Consistent marginals for the spin-½ Heisenberg sawtooth chain

Each cell n ∈ ℤ has spins aₙ and bₙ of length ½ (ħ = 1), and

H = Σₙ [aₙ·bₙ + bₙ·aₙ₊₁ + 1.5 aₙ·aₙ₊₁].

Bound the ground-state energy per cell, e, by requiring a cluster's density matrix to look translation invariant.

Gaps and percentages come from the printed, rounded numbers, unless stated otherwise.

On the consecutive sites a₁, b₁, a₂, b₂, a₃, b₃, a₄ (written a₁…a₄), sharing each term equally among its copies gives

K = (1/3) (a₁·b₁ + a₂·b₂ + a₃·b₃ + b₁·a₂ + b₂·a₃ + b₃·a₄) + (1/2) (a₁·a₂ + a₂·a₃ + a₃·a₄),

whose translates add up to H. The sectors of K begin at −0.9269 for total spin ½ (14 multiplets), −0.857 for 3/2 (14), −0.306 for 5/2 (6) and 0.875 for 7/2 (1). So e ≥ −0.9269 (bounds are verified and rounded outwards). Averaged over translations, the true state has the same reduced density matrix (marginal) on a₁…a₃ and a₂…a₄, and minimizing ⟨K⟩ under that condition raises the bound to −0.8575. To see what matters, each row below requires one more operator to have the same mean on all its copies in the cluster. Each was picked for its gain and simplicity, from up to 13 tried at that step.

operator | copies' means in the previous optimal density matrix | e ≥ | part of the full gain so far | lost if only this row is dropped (from unrounded values)
aₙ·bₙ | −0.51, −0.13, 0.13 | −0.9037 | 33% | 10%
aₙ·aₙ₊₁ | −0.67, −0.19, −0.23 | −0.8715 | 80% | 25%
bₙ·aₙ₊₁ | −0.16, −0.09, −0.18 | −0.8651 | 89% | 10%
aₙ·bₙ₊₁ | 0.01, 0.10 | −0.8633 | 92% | under 0.1%
bₙ·aₙ₊₂ | 0.11, −0.04 | −0.8604 | 96% | under 0.1%
(aₙ·aₙ₊₁)(bₙ·bₙ₊₁) | −0.009, −0.023 | −0.8603 | 96% | 2%
(bₙ·bₙ₊₁)(aₙ₊₁·aₙ₊₂) | −0.027, −0.001 | −0.85871 | 98% | 2%

The multipliers of these conditions add terms that cancel between translates. Rounded, they give the certificate

K′ = 0.205 a₁·b₁ + 0.47 a₂·b₂ + 0.325 a₃·b₃ + 0.325 b₁·a₂ + 0.47 b₂·a₃ + 0.205 b₃·a₄ + 0.39 a₁·a₂ + 0.72 a₂·a₃ + 0.39 a₃·a₄ + 0.005 a₁·b₂ − 0.005 a₂·b₃ − 0.005 b₁·a₃ + 0.005 b₂·a₄ + 0.08 (a₁·a₂)(b₁·b₂) − 0.08 (a₂·a₃)(b₂·b₃) − 0.08 (b₁·b₂)(a₂·a₃) + 0.08 (b₂·b₃)(a₃·a₄).

The sectors of K′ begin at −0.85953 for total spin ½, −0.858 for 3/2, −0.465 for 5/2 and 0.875 for 7/2. So e ≥ −0.8596. The last row's −0.85871 uses the multipliers before rounding, and the full −0.8575 uses all the conditions, in separate certificates.

Matrix-product states of bond dimension χ give e ≤ −0.778 (χ = 2), −0.807 (χ = 4), −0.817 (χ = 8), −0.8181 (χ = 16) and −0.8183 (χ = 32). The best product state found has −0.4583, so the correlation energy is about 0.3600. The table's three lower bounds impose no condition, equal means for the terms of H, and equal marginals. The gap from the third to −0.8183 is given relative to the correlation energy.

best cluster tried of each length | states | no condition | terms of H | marginals | gap | time
a₁b₁a₂ | 8 | −1.125 | −1.125 | −1.125 | 85% | 0.3 s
a₁…b₂ | 16 | −1.245 | −1.125 | −1.125 | 85% | 0.03 s
a₁…a₃ | 32 | −0.983 | −0.886 | −0.886 | 19% | 0.04 s
a₁…b₃ | 64 | −1.067 | −0.886 | −0.882 | 18% | 0.05 s
a₁…a₄ | 128 | −0.9269 | −0.8651 | −0.8575 | 11% | 0.09 s
a₁…b₄ | 256 | −1.002 | −0.8651 | −0.854 | 9.9% | 0.09 s
a₁…a₅ | 512 | −0.901 | −0.845 | −0.837 | 5.2% | 0.2 s
a₁…b₅ | 1024 | −0.965 | −0.845 | −0.836 | 4.9% | 0.5 s
a₁…a₆ | 2048 | −0.885 | −0.837 | −0.8278 | 2.6% | 5 s

Hence −0.8278 ≤ e ≤ −0.8183. The lower bound comes from the marginals on a₁…a₆, by a separate certificate that is not printed. On a₁…a₆, operators outside H close 49% of the gap left at −0.837.

uncertified mean | optimum on 7 spins | on 11 | trial state
aₙ·bₙ | −0.132 | −0.186 | 0.111
bₙ·aₙ₊₁ | −0.132 | −0.186 | −0.554
aₙ·aₙ₊₁ | −0.396 | −0.304 | −0.251
aₙ·bₙ₊₁ | 0.091 | 0.070 | 0.027
bₙ·aₙ₊₂ | 0.091 | 0.070 | 0.198
(aₙ·aₙ₊₁)(bₙ·bₙ₊₁) | 0.035 | 0.074 | 0.065
(bₙ·bₙ₊₁)(aₙ₊₁·aₙ₊₂) | 0.035 | 0.074 | 0.254

The optimum has entropy 2.12 bits on a₁…a₄ but 3.02 on a₁…a₃, a drop that no translation-invariant state can have. On a₁…a₆ the drop is 0.31 bits.

With coefficient g on O = aₙ·aₙ₊₁, equal marginals within a₁…a₅ and freshly optimized trial states with χ ≤ 16 give:

g | e ≥ | e ≤ | product state | gap | ⟨O⟩ at the optimum | in the trial state
0.375 | −0.835 | −0.821 | −0.406 | 3.4% | 0.174 | 0.164
0.75 | −0.7752 | −0.7663 | −0.3542 | 2.2% | 0.136 | 0.117
1.5 | −0.837 | −0.8181 | −0.4583 | 5.3% | −0.314 | −0.249
2.25 | −1.129 | −1.077 | −0.618 | 11% | −0.423 | −0.394
3 | −1.456 | −1.385 | −0.792 | 12% | −0.446 | −0.420